Bounds on the spin states of two spin-1 ions joined by two ligands at 100°

The cluster has eight orbitals and 12 electrons, with model parameters in eV:
- ions A and B: orbitals d₁ and d₂ at ε = −7; U = 6, J = 1
- ligands L and M: orbitals x and y at ε = −8; U = 4, J = 0.8
Each atom has Σ εᵢnᵢ + U Σ nᵢ↑nᵢ↓, plus Kanamori's (U − 5J/2)nᵢnⱼ − 2J Sᵢ·Sⱼ + J(c†ᵢ↑c†ᵢ↓cⱼ↓cⱼ↑ + h.c.) for each pair of its orbitals. The hopping −t Σσ (c†ᵢσ cⱼσ + h.c.) has t = 0.92 for A(d₁)–L(x) and A(d₁)–M(x); t = −0.92 for B(d₁)–L(x) and B(d₁)–M(x); t = 0.77 for A(d₁)–L(y), B(d₁)–L(y), A(d₁)–M(y) and B(d₁)–M(y); t = 0.1 for A(d₁)–B(d₁).

E(S) is this finite model's lowest energy with total spin S, measured from −54 eV, the rounded minimum without hopping. Which spin is lowest, and how much of the Hilbert space does a proof need?

Bounds are rounded outwards (lower ones down, upper ones up, after a tiny safety margin that can shift even round values). Unless stated otherwise, differences and percentages come from the printed numbers.

Write n(s) for an atom with n electrons and spin s. The atomic multiplets used below are
- A and B: 1(1/2) at −7; 2(1) at −11; 2(0) at −9; 3(1/2) at −8
- L and M: 2(1) at −14.4; 2(0) at −12.8 and −11.2; 3(1/2) at −16; 4(0) at −16

Sort the states of spin S into classes by the multiplet on each atom, merging classes that differ by a symmetry of the bond pattern. If a state's parts have lengths xₖ, then ⟨H⟩ ≥ Σ fₖxₖ² − 2Σ τₖₗxₖxₗ, where fₖ is class k's atomic energy and τₖₗ, for l < k, is the norm of the hopping between two classes. So this comparison matrix's lowest eigenvalue bounds E(S) from below. H also conserves the parity of the electron count in each of {A(d₁), L(x), L(y), M(x), M(y), B(d₁)}, A(d₂) and B(d₂), so each parity sector can have its own matrix, and E(S) is at least the least of their bounds. Numerically a lowest state lies in (even, odd, odd) for S = 0, 1 and 2. There the matrix has nine classes for S = 0, nine classes for S = 1 and four classes for S = 2. Hopping within a class lowers f by the amount shown.

class | A L M B | f | τ to earlier rows, S = 0 | τ to earlier rows, S = 1 | τ to earlier rows, S = 2 | x² at the bound, S = 0 | true weight
1 | 2(1) 4(0) 4(0) 2(1) | 0 | – | – | – | 0.579 | 0.694
2 | 2(1) 4(0) 4(0) 2(0) | 2 | no such state | – | no such state | – | –
3 | 3(1/2) 4(0) 3(1/2) 2(1) | 3 | 2.40 to 1, 0.0500 within | 2.40 to 1, 1.70 to 2, 0.100 within | 2.40 to 1, 0.100 within | 0.330 | 0.280
4 | 2(0) 4(0) 4(0) 2(0) | 4 | – | no such state | no such state | 0.003 | 0.00001
5 | 3(1/2) 4(0) 3(1/2) 2(0) | 5 | 0.0866 to 3, 2.40 to 4, 0.0500 within | 1.70 to 2, 0.0866 to 3, 0.0500 within | no such state | 0.018 | 0.0007
6 | 3(1/2) 3(1/2) 3(1/2) 3(1/2) | 6 | 1.73 to 3, 1.73 to 5 | 1.78 to 3, 1.48 to 5 | 1.84 to 3 | 0.024 | 0.015
7 | 3(1/2) 4(0) 4(0) 1(1/2) | 7 | 0.173 to 1, 2.08 to 3, 0.100 to 4, 1.20 to 5 | 0.141 to 1, 0.141 to 2, 2.08 to 3, 1.20 to 5 | no such state | 0.028 | 0.003
8 | 3(1/2) 4(0) 2(1) 3(1/2) | 7.6 | 0.848 to 3, 1.47 to 5 | 1.47 to 3, 1.20 to 5 | 1.70 to 3 | 0.005 | 0.002
9 | 3(1/2) 4(0) 2(0) 3(1/2) | 9.2 | 1.47 to 3, 0.848 to 5 | 1.47 to 3, 0.848 to 5 | no such state | 0.007 | 0.005
10 | 3(1/2) 4(0) 2(0) 3(1/2) | 10.8 | 1.47 to 3, 0.848 to 5 | 1.47 to 3, 0.848 to 5 | no such state | 0.006 | 0.0003

With their entries unrounded, the matrices' lowest eigenvalues are at least −1.8494, −2.3052 and −1.5579. Next, keep all states below a cut in f. Alone they give an upper bound. Keeping their coupling to the rest, whose own block is replaced by floors from its comparison matrix, gives a lower bound. For S = 0 the cuts keep 1, 1, 53, 146 and 270 of 336 states. The last row is a verified diagonalization, and the others took 1.3 s in all.

method | E(0) | E(1) | E(2)
classes by charge alone | ≥ −3.2428 | ≥ −2.7239 | ≥ −1.7091
classes by multiplet | ≥ −2.3104 | ≥ −3.0302 | ≥ −1.7091
classes by multiplet and parity | ≥ −1.8494 | ≥ −2.3052 | ≥ −1.5579
cut at 1 eV | [−1.850, 0.001] | [−2.306, 0.001] | [−1.558, 0.001]
cut at 3 eV | [−1.850, 0.001] | [−2.306, 0.001] | [−1.558, 0.001]
cut at 6 eV | [−1.529, −1.332] | [−1.521, −1.330] | [−1.503, −1.326]
cut at 10 eV | [−1.5285, −1.5247] | [−1.5201, −1.5175] | [−1.5027, −1.5026]
cut at 16 eV | [−1.5285, −1.5284] | [−1.5201, −1.5200] | [−1.5027, −1.5026]
all states | [−1.52846, −1.52845] | [−1.52006, −1.52005] | [−1.50269, −1.50268]

For S = 0 the multiplet bound in the sector shown misses the last row's upper end by 0.32095 eV, or 21% of |E(0)|, which measures the gain from hopping. Making the true state's couplings between classes all negative accounts for <0.1% of the unrounded slack; that part is interference around loops of classes. Finer classes needn't help: for S = 1, splitting the charge classes by multiplet lowers the bound. The ground state is a singlet, and the triplet is 8.39 to 8.41 meV higher. Given its upper bound, the rows down to the cut at 6 eV already exclude the other spins shown. Comparing the bounds by multiplet and parity with each other would wrongly favour S = 1. Successive intervals from S = 0 are in the ratio 1 : 2.07, where a Heisenberg coupling gives 1 : 2 and pure double exchange gives equal ones.

With every hopping scaled, the bound by multiplet and parity and a numerical eigenvector give these brackets.

factor | E(0) | E(1) | E(2) | width/|E(0)|
0.25 | [−0.1213, −0.1179] | [−0.1257, −0.1176] | [−0.1186, −0.1172] | 2.9%
0.5 | [−0.484, −0.446] | [−0.545, −0.445] | [−0.453, −0.442] | 8.5%
1.5 | [−3.821, −2.920] | [−4.868, −2.899] | [−2.972, −2.851] | 31%
2 | [−6.925, −5.184] | [−8.259, −4.891] | [−4.526, −4.334] | 34%